A band-filling lower bound for the attractive Hubbard model on the simple cubic lattice at n = 1/2

Spin-½ electrons move on an infinite three-dimensional lattice. The bond vectors, in the lattice basis, are (1,0,0), (0,1,0), (0,0,1). Each site has six bonds.

  H = −Σ_bonds t T_ij + Σ_sites U d_i,

with T_ij = Σ_σ (c†_iσ c_jσ + h.c.), n_i = n_i↑ + n_i↓ and d_i = n_i↑ n_i↓. Here t = 1 and U = −3. There are n = 1/2 electrons per site, and e is the ground-state energy per site. How well does Pauli's principle for the Hubbard operators bound e?

Bounds are rounded outwards (lower ones down, upper ones up), and a tiny safety margin can shift even round values. Gaps and percentages come from the printed numbers.

All sites are equivalent, so a ground state averaged over lattice symmetries and spin rotations has ⟨n_iσ⟩ = 1/4. Split c_σ into ξ_σ = c_σ(1 − n_−σ) and η_σ = c_σ n_−σ. Their mean anticommutators are 3/4 and 1/4, with no cross term. On a site Σ_σ η†η = 2d and ξ†η = 0, so for any μ and λ, H − μN is a quadratic form in (ξ, η). Each level ε of the hopping matrix gives it the block [[ε − μ, ε − λ], [ε − λ, ε − μ − 1.5]]. Since 0 ≤ A†A ≤ {A, A†} for any sum A of these operators, the matching block of occupations lies between 0 and diag(3/4, 1/4). Its least energy f is the sum of the negative eigenvalues of that diagonal matrix times the form's block. They solve E² − τE + D = 0, with τ the product's trace and D its determinant. With both spins,
  e ≥ 0.5μ + 2 avg f(ε),
where avg is the mean over the levels.

The band is ε = −2 cos k₁ − 2 cos k₂ − 2 cos k₃. Let w sum the products of t over the walks of j steps from the origin to each site. By j:
    1: 1 on (−1,0,0), (0,−1,0), (0,0,−1), (0,0,1), (0,1,0), (1,0,0). Σw² = 6.
    2: 6 on (0,0,0); 2 on (−1,−1,0), (−1,0,−1), (−1,0,1), (−1,1,0), (0,−1,−1), (0,−1,1), (0,1,−1), (0,1,1), (1,−1,0), (1,0,−1), (1,0,1), (1,1,0); 1 on (−2,0,0), (0,−2,0), (0,0,−2), (0,0,2), (0,2,0), (2,0,0). Σw² = 90.
    3: 15 on 6 sites; 6 on 8 sites; 3 on 24 sites; 1 on 6 sites. Σw² = 1860.
    4: 90 on (0,0,0); 48 on 12 sites; 28 on 6 sites; 12 on 24 sites; 6 on 12 sites; 4 on 24 sites; 1 on 6 sites. Σw² = 44730.
    5: 310 on 6 sites; 180 on 8 sites; 110 on 24 sites; 45 on 6 sites; 30 on 24 sites; 20 on 24 sites; 10 on 24 sites; 5 on 24 sites; 1 on 6 sites. Σw² = 1172556.
    6: 1860 on (0,0,0); 1200 on 12 sites; 795 on 6 sites; 480 on 24 sites; 300 on 12 sites; 210 on 24 sites; 90 on 8 sites; 66 on 6 sites; 60 on 48 sites; 30 on 24 sites; 20 on 12 sites; 15 on 24 sites; 6 on 24 sites; 1 on 6 sites. Σw² = 32496156.
The moment M_j = avg ε^j is (−1)^j w at the start, and M_2j = Σw². So M_2 = 6, M_4 = 90, M_6 = 1860 and M_8 = 44730, and odd ones vanish.

A site's |t| add up to 6, so x = ε/6 lies in [−1, 1], and any polynomial p(x) ≤ f there gives a bound. It suffices that p ≤ 0, p ≤ τ and p² − τp + D ≥ 0, which exact root isolation confirms. The mean of x^j is M_j/6^j, shown rounded where it is long.
  μ = −1.9, λ = −1: τ = ε + 1.525, D = 0.05625ε − 0.045, p = −3.152x² + 1.504x − 0.18, and −0.95 + 2(−0.18 − 3.152 × 1/6) gives e ≥ −2.3607.
  μ = −2.7, λ = −1.9: τ = ε + 2.325, D = 0.01875ε − 0.069375, p = −1.526x⁴ + 2.487x³ − 1.274x² + 0.245x − 0.035, and −1.35 + 2(−0.035 − 1.274 × 1/6 − 1.526 × 5/72) gives e ≥ −2.0567.
  μ = −2.5, λ = −1.6: τ = ε + 2.125, D = 0.05625ε − 0.01125, p = 2.368x⁶ − 2.321x⁵ − 2.804x⁴ + 4.139x³ − 1.54x² + 0.164x − 0.007, and −1.25 + 2(−0.007 − 1.54 × 1/6 − 2.804 × 5/72 + 2.368 × 0.039866) gives e ≥ −1.9780.
For the last, with each entry rounded from its exact value:
ε | τ | D | roots | f | p
−6 | −3.875 | −0.349 | −3.963, 0.088 | −3.963 | −3.965
−4.5 | −2.375 | −0.264 | −2.482, 0.107 | −2.482 | −2.657
−3 | −0.875 | −0.180 | −1.047, 0.172 | −1.047 | −1.057
−1.5 | 0.625 | −0.096 | −0.127, 0.752 | −0.127 | −0.217
0 | 2.125 | −0.011 | −0.005, 2.130 | −0.005 | −0.007
1.5 | 3.625 | 0.073 | 0.020, 3.605 | 0 | −0.010
3 | 5.125 | 0.158 | 0.031, 5.094 | 0 | −0.003
4.5 | 6.625 | 0.242 | 0.037, 6.588 | 0 | −0.021
6 | 8.125 | 0.326 | 0.040, 8.085 | 0 | −0.001

Upper bounds come from trial states. Uncorrelated sites, filled at random so as to minimize just the on-site terms, have energy −0.75. A BCS state (on-site pair amplitudes up to 0.17) gives e ≤ −1.7708. Separate rods holding 2/3 of the bonds, in matrix-product states of bond dimension 50, give e ≤ −1.4843. A gap is the distance from a lower bound to −1.7708, relative to the energy −0.75 + 1.7708 = 1.0208 gained over the uncorrelated sites.

Higher degrees use longer walks:
highest degree allowed | μ | λ | lower bound | gap | seconds
2 | −1.9 | −1 | −2.3607 | 58% | 0.3
4 | −2.7 | −1.9 | −2.0567 | 28% | 0.3
6 | −2.5 | −1.6 | −1.9780 | 20% | 0.3
8 | −2.3 | −1.45 | −1.9381 | 16% | 0.3
12 | −2.25 | −1.41 | −1.9157 | 14% | 0.5
16 | −2.3 | −1.44 | −1.9030 | 13% | 0.6
24 | −2.28 | −1.44 | −1.8977 | 12% | 1

Bounding the two parts of H separately gives −1.5856 for the free band (at degree 24) and −0.75 for the on-site term, or −2.3356 together, a gap of 55%. The table's last row closes 78% of that. With λ = μ, so that no multiple of ξ†η = 0 is added to H − μ Σ c†c, degree 24 gives −2.2143 in place of −1.8977.

Anderson's bound instead spreads one cell of H − μN over equivalent terms of an operator h on the sites 001 010 011 012 021 111, numbered from 1, and takes its lowest level over all particle numbers. Sites are named by position, so 100 is the site at (1,0,0). The best weights, at μ = −2.46, round to
  h = −3(T_13 + T_23 + T_34 + T_35 + T_36)/5 − 3 d_3 + 2.46 n_3.
With 0, 1, 2, … electrons the lowest levels are about 0.00, −0.59, −1.337, −1.337, −1.337, −1.337, −1.337, −1.337, −1.337, −1.337, −1.337, 0.82, 1.92. The proved minimum gives e ≥ −1.3373 − 2.46 × 0.5 = −2.5673.
Below, n varies, and new upper bounds are from mean-field states.
n | separate parts | degree 24 | cluster | upper bound
1/4 | −1.3897 | −1.1130 | −1.5751 | −1.0504
1/2 | −2.3356 | −1.8977 | −2.5673 | −1.7708
3/4 | −3.0406 | −2.5115 | −3.1100 | −2.3417
1 | −3.5252 | −2.9714 | −3.5362 | −2.7817
The cluster never beats the degree-24 bound here.

Result: −1.8977 ≤ e ≤ −1.7708, a gap of 12%. The lower bound comes from band filling at degree 24, by a separate certificate that is not shown.